Two electrons in a row of four wells, in one dimension

Two electrons (ħ = m = 1) move in the continuum on the whole line, in the potential v(x) = −4/cosh²(x + 4.5) − 4.5/cosh²(x + 1.5) − 4/cosh²(x − 1.5) − 4/cosh²(x − 4.5). They have the softened Coulomb repulsion w(r) = 2/√(r² + 0.0625). E is the lowest singlet, and E′ the lowest triplet.

Bounds, including those on v and orbital energies, are rounded outwards (lower ones down, upper ones up). Gaps come from the printed numbers.

Cutting the line at ±8 with Neumann conditions can only lower E, and v ≥ −0.015 outside. With one or two electrons out there, their repulsion dropped and the rest bounded as below, the energy is at least −3.365 − 0.015 = −3.380 or −2 × 0.015 = −0.030. So a lower bound for |x| < 8 holds on the whole line, up to −3.380.

Inside the cuts, orbitals 1 to 4 have energies of at least −3.365, −2.974, −2.892, −2.867. Dropping w gives E ≥ −2 × 3.365 = −6.730.

A preliminary trial state gives E ≤ −5.91. Bazley's inequality w ≥ P[P(w + c)⁻¹P]⁻¹P − c holds for any projection P and shift c > 0. If P keeps the orbital products with energy under the cutoff −5.91 + c, all others stay at or above −5.91, and a finite matrix gives the bound. For the orbitals (1,1) alone, ⟨w⟩ ≈ 4.058 would become 1/0.3298 − 0.15 ≈ 2.882 at c = 0.15. The cutoff −5.76 keeps eight singlets and gives −5.918. The final trial state's main configurations in the first eight orbitals have these uncertified weights.
orbitals | energy | in that matrix's lowest state | in the final trial state
(1,4) | −3.365 − 2.867 = −6.232 | 0.6998 | 0.7016
(1,2) | −3.365 − 2.974 = −6.339 | 0.2829 | 0.2801
(1,3) | −3.365 − 2.892 = −6.257 | 0.0144 | 0.0144
(2,2) | −2 × 2.974 = −5.948 | 0.0014 | 0.0013
(2,4) | −2.974 − 2.867 = −5.841 | 0.0006 | 0.0006
(1,1) | −2 × 3.365 = −6.730 | 0.0006 | 0.0006
(3,4) | −2.892 − 2.867 = −5.759 | left out | 0.0004
all others | – | 0.0003 | 0.0010

Rayleigh–Ritz with walls at ±8 gives upper bounds, and gaps are relative to w's effect, 0.815.
c | cutoff | Neumann states | lower | upper | gap | time
0.15 | −5.76 | 8 | −5.9172 | −5.9130 | 0.52% | 20 ms
2 | −3.91 | 21 | −5.914669 | −5.914584 | 0.010% | 30 ms
5 | −0.91 | 75 | −5.9146549 | −5.9146472 | 0.00094% | 30 ms
So −5.9146549 ≤ E ≤ −5.9146472. Removing one electron leaves one electron in [−3.36440, −3.36439], costing 2.5502472 to 2.5502649.

The same method encloses the other state.
state | bound without w (inside the cuts) | main orbitals and weight | lower | upper | minus E
lowest triplet | −6.339 | (1,4), 70% | −5.9146480 | −5.9146394 | [−0.0000008, 0.0000155]

Other repulsions give:
w | E | E′ − E (≥ 0 by Lieb–Mattis)
0.2/√(r² + 0.0625) | [−6.35539, −6.35532] | [0.08016, 0.08025]
0.5/√(r² + 0.0625) | [−6.19747, −6.19745] | [0.00265, 0.00269]
1/√(r² + 0.0625) | [−6.09205, −6.09203] | [0.00017, 0.00020]
3/√(r² + 0.0625) | [−5.74382, −5.74381] | [0, 0.00002]